The scattering length of the potential (1 + r²)e^(−r) in the s wave, bounded by its Born series

In the continuum in three dimensions, H = −∇² + g v(r) (ħ = 1, mass ½), with v(r) = (1 + r²)e^(−r). At zero energy and ℓ = 0 the radial function R approaches 1 − a/r. How tightly do N Born terms confine a at g = 5 and g = −0.115, and what changes with v multiplied by e^(−r)?

Bounds are rounded outwards (lower ones down, upper ones up), as is the limit on the eigenvalues x, but coefficients in formulas go to the nearest. Percentages, except shares of μ, come from the printed numbers.

Expand r R = Σ(−g)ⁿfₙ from the free solution f₀ = r. Later orders are bounded and solve −fₙ₊₁″ = v fₙ with fₙ₊₁(0) = 0. Then a = m₀g − m₁g² + m₂g³ − …, with mₙ = fₙ₊₁(∞).

v f₀ = (r + r³)e^(−r)
f₁ = 26 − (26 + 19r + 6r² + r³)e^(−r)
m₀ = 26
v f₁ = (26 + 26r²)e^(−r) − (26 + 19r + 32r² + 20r³ + 6r⁴ + r⁵)e^(−2r)
f₂ = 1015/8 − (182 + 104r + 26r²)e^(−r) + (441/8 + 565r/8 + 44r² + 59r³/4 + 11r⁴/4 + r⁵/4)e^(−2r)
m₁ = 1015/8 = 126.875
v f₂ = (1015/8 + 1015r²/8)e^(−r) − (182 + 104r + 208r² + 104r³ + 26r⁴)e^(−2r) + (441/8 + 565r/8 + 793r²/8 + 683r³/8 + 187r⁴/4 + 15r⁵ + 11r⁶/4 + r⁷/4)e^(−3r)
f₃ = 2861753/4374 − (7105/8 + 1015r/2 + 1015r²/8)e^(−r) + (1105/4 + 325r + 377r²/2 + 52r³ + 13r⁴/2)e^(−2r) − (741647/17496 + 461287r/5832 + 5335r²/72 + 80329r³/1944 + 4753r⁴/324 + 59r⁵/18 + 47r⁶/108 + r⁷/36)e^(−3r)
m₂ = 2861753/4374 ≈ 654.2645
m₃ ≈ 3395.366, m₄ ≈ 17636.07, m₅ ≈ 91616.35, m₆ ≈ 475940.3

These are moments of a positive measure μ on the eigenvalues x of the Birman–Schwinger kernel K = √v (−∇²)⁻¹ √v, and a = ∫ g dμ/(1 + gx). Here Tr K = 7, which exceeds each x, so 0 < x < 1/0.142. For g > −0.142, Jensen's inequality for dμ shows that 26g/(1 + 1015g/208) is below a for repulsion and above it for attraction. For x dμ it gives a ≤ 26g − (1015g²/8)/(1 + 5.15676g). For (1 − 0.142x)dμ, whose mean is (m₁ − 0.142m₂)/(m₀ − 0.142m₁) ≈ 4.25482, it gives a ≥ 20.1704g/(1 + 4.25482g) + 5.82960g/(1 + 500g/71). With m₀m₂ − m₁² = 127876421/139968, m₀m₃ − m₁m₂ ≈ 5269.7 and m₁m₃ − m₂² ≈ 2725.0, the two-point Gauss rule sharpens the first formula to (26g + 23.0930g²)/(1 + 5.76800g + 2.98271g²). Decimals are shown rounded, while these formulas, the Born sums and the bounds use unrounded ones. The tables use such rules for N moments, fixing nodes at the ends of the range as needed (Radau, Lobatto), and gaps are relative to a as found by direct integration.

At g = 5 the series diverges, its radius being below m₀/m₁ ≈ 0.2049:
N | Born sum | lower | upper | gap
1 | 130.0 | 3.59 | 130 | 1750%
2 | −3042 | 5.11 | 42.5 | 519%
3 | 78740 | 5.33 | 11.58 | 87%
4 | −2043000 | 6.77 | 11.05 | 59%
5 | 5.307×10⁷ | 6.79 | 7.53 | 10%
6 | −1.378×10⁹ | 7.159 | 7.51 | 4.9%
7 | 3.580×10¹⁰ | 7.161 | 7.224 | 0.87%
Direct integration (uncertified) gives 7.206, so the upper bound has 90% of the slack at N = 4.

At g = −0.115 the sector has no bound state, since 0.115 < 0.142:
N | Born sum | lower | upper | gap
1 | −2.990 | −15.73 | −2.99 | 178%
2 | −4.668 | −11.82 | −6.81 | 70%
3 | −5.663 | −8.07 | −7.112 | 13%
4 | −6.257 | −7.230 | −7.13748 | 1.3%
5 | −6.612 | −7.1398 | −7.137927 | 0.026%
6 | −6.823 | −7.137989 | −7.13793978 | 0.00069%
Direct integration (uncertified) gives −7.13793991, so the four-term sum misses by 12% and the Gauss rule by 0.0064%.

With v multiplied by e^(−r):
v f₀ = (r + r³)e^(−2r)
f₁ = 1 − (1 + 11r/8 + 3r²/4 + r³/4)e^(−2r)
m₀ = 1
v f₁ = (1 + r²)e^(−2r) − (1 + 11r/8 + 7r²/4 + 13r³/8 + 3r⁴/4 + r⁵/4)e^(−4r)
f₂ = 1669/4096 − (5/8 + r/2 + r²/4)e^(−2r) + (891/4096 + 853r/2048 + 109r²/256 + 65r³/256 + 11r⁴/128 + r⁵/64)e^(−4r)
m₁ = 1669/4096 ≈ 0.4074707
v f₂ = (1669/4096 + 1669r²/4096)e^(−2r) − (5/8 + r/2 + 7r²/8 + r³/2 + r⁴/4)e^(−4r) + (891/4096 + 853r/2048 + 2635r²/4096 + 1373r³/2048 + 131r⁴/256 + 69r⁵/256 + 11r⁶/128 + r⁷/64)e^(−6r)
f₃ = 397973/2239488 − (8345/32768 + 1669r/8192 + 1669r²/16384)e^(−2r) + (193/2048 + 37r/256 + 35r²/256 + r³/16 + r⁴/64)e^(−4r) − (1238077/71663616 + 528305r/11943936 + 9317r²/147456 + 112999r³/1990656 + 2849r⁴/82944 + 127r⁵/9216 + 47r⁶/13824 + r⁷/2304)e^(−6r)
m₂ = 397973/2239488 ≈ 0.1777071
m₃ ≈ 0.07821093
Now Tr K = 5/8 = 0.625, so 0 < x < 1/1.6. For g > −1.6, 0.802102g/(1 + 0.353801g) + 0.197898g/(1 + 5g/8) ≤ a ≤ g − (1669g²/4096)/(1 + 0.436122g). At g = 5 that is 1.688 ≤ a ≤ 1.798, around the integrated 1.7650, a gap of 6.2% instead of 87%. The Gauss rule (g + 0.0893688g²)/(1 + 0.496839g + 0.0247404g²) gives a ≥ 1.7632. Numerically, the largest x is 1/2.268 instead of 1/0.1925, and its share of μ 91% instead of 93%.